Testing six moments of three qubits

X, Y, Z are Pauli matrices. Does any state have these means?
  (a) ⟨Z₁⟩ = 0.9, ⟨Z₂⟩ = 0.5, ⟨X₁X₂⟩ = 0.3, ⟨Y₁Y₂⟩ = 0.3, ⟨Z₁Z₂⟩ = −0.1, ⟨Z₁Y₂Y₃⟩ = −0.3
  (b) ⟨Z₁⟩ = −0.9, ⟨Z₂⟩ = −0.1, ⟨X₁X₂⟩ = 0.3, ⟨Y₁Y₂⟩ = 0.3, ⟨Z₁Z₂⟩ = 0, ⟨Z₁Y₂Y₃⟩ = 0.3
  (c) ⟨Z₁⟩ = 0.3, ⟨Z₂⟩ = 0.2, ⟨X₁X₂⟩ = 0.9, ⟨Y₁Y₂⟩ = 0.7, ⟨Z₁Z₂⟩ = −0.8, ⟨Z₁Y₂Y₃⟩ = −0.3
  (d) ⟨Z₁⟩ = −0.6, ⟨Z₂⟩ = 0, ⟨X₁X₂⟩ = 0.4, ⟨Y₁Y₂⟩ = 0.4, ⟨Z₁Z₂⟩ = 0, ⟨Z₁Y₂Y₃⟩ = 0.2

(a) For A = x₁ + x₂·X₁X₂ + x₃·iY₁X₂ + x₄·Y₁Y₂ + x₅·iX₁Y₃ with real x, every state has ⟨A†A⟩ = xᵀMx ≥ 0. Here Mᵢⱼ is the real part of ⟨Oᵢ†Oⱼ⟩, for the operators O in A:
  M₁₁ = 1; M₁₂ = ⟨X₁X₂⟩; M₁₃ = 0; M₁₄ = ⟨Y₁Y₂⟩; M₁₅ = 0
  M₂₂ = 1; M₂₃ = −⟨Z₁⟩; M₂₄ = −⟨Z₁Z₂⟩; M₂₅ = 0
  M₃₃ = 1; M₃₄ = ⟨Z₂⟩; M₃₅ = 0
  M₄₄ = 1; M₄₅ = ⟨Z₁Y₂Y₃⟩
  M₅₅ = 1
With the given numbers, M = [[1, 0.3, 0, 0.3, 0], [0.3, 1, −0.9, 0.1, 0], [0, −0.9, 1, 0.5, 0], [0.3, 0.1, 0.5, 1, −0.3], [0, 0, 0, −0.3, 1]]. No principal 2 × 2 minor is negative. Completing squares,
  10xᵀMx = (1/10)(−3x₄ + 10x₅)² + (1/10)(10x₁ + 3x₂ + 3x₄)² + (1/10)(−9x₂ + 10x₃ + 5x₄)² + (1/25)(5x₂ + 23x₄)² − (773/50)x₄².

The squared forms are independent, so a negative coefficient makes xᵀMx negative for some x, and no state has these means. For example, A = 2X₁X₂ + 2iY₁X₂ − Y₁Y₂ demands 9 − 8⟨Z₁⟩ + 4⟨Z₁Z₂⟩ − 4⟨Z₂⟩ ≥ 0, but 9 − 8·0.9 + 4·(−0.1) − 4·0.5 = −0.6.

(b) With the given numbers, M = [[1, 0.3, 0, 0.3, 0], [0.3, 1, 0.9, 0, 0], [0, 0.9, 1, −0.1, 0], [0.3, 0, −0.1, 1, 0.3], [0, 0, 0, 0.3, 1]]. Completing squares,
  10xᵀMx = (1/10)(3x₄ + 10x₅)² + (1/10)(10x₁ + 3x₂ + 3x₄)² + (1/10)(9x₂ + 10x₃ − x₄)² + x₂² + (81/10)x₄².

No square has a negative coefficient, which proves nothing by itself. But the means are those of |↑↓↑⟩ + 3|↓↑↑⟩ + 3|↓↓↑⟩ + |↓↓↓⟩ (with Z = 1 on ↑), of squared norm 20.

(c) With the given numbers, M = [[1, 0.9, 0, 0.7, 0], [0.9, 1, −0.3, 0.8, 0], [0, −0.3, 1, 0.2, 0], [0.7, 0.8, 0.2, 1, −0.3], [0, 0, 0, −0.3, 1]]. Completing squares,
  10xᵀMx = (1/10)(−3x₄ + 10x₅)² + (1/10)(10x₁ + 9x₂ + 7x₄)² + (1/10)(−3x₂ + 10x₃ + 2x₄)² + (1/100)(10x₂ + 23x₄)² − (149/100)x₄².

No state has these means: A = 2 − 4X₁X₂ − 2iY₁X₂ + 2Y₁Y₂ + iX₁Y₃ demands 29 − 16⟨X₁X₂⟩ + 8⟨Y₁Y₂⟩ − 16⟨Z₁⟩ + 16⟨Z₁Z₂⟩ − 8⟨Z₂⟩ + 4⟨Z₁Y₂Y₃⟩ ≥ 0, but 29 − 16·0.9 + 8·0.7 − 16·0.3 + 16·(−0.8) − 8·0.2 + 4·(−0.3) = −0.2.

(d) With the given numbers, M = [[1, 0.4, 0, 0.4, 0], [0.4, 1, 0.6, 0, 0], [0, 0.6, 1, 0, 0], [0.4, 0, 0, 1, 0.2], [0, 0, 0, 0.2, 1]]. Completing squares,
  5xᵀMx = (1/5)(3x₂ + 5x₃)² + (1/5)(x₄ + 5x₅)² + (1/20)(5x₁ + 8x₂)² + (1/30)(5x₁ + 12x₄)² + (35/12)x₁².

The means pass, and are those of |↑↑↑⟩ − |↑↓↓⟩ − 2|↓↑↓⟩ − 2|↓↓↓⟩, of squared norm 10.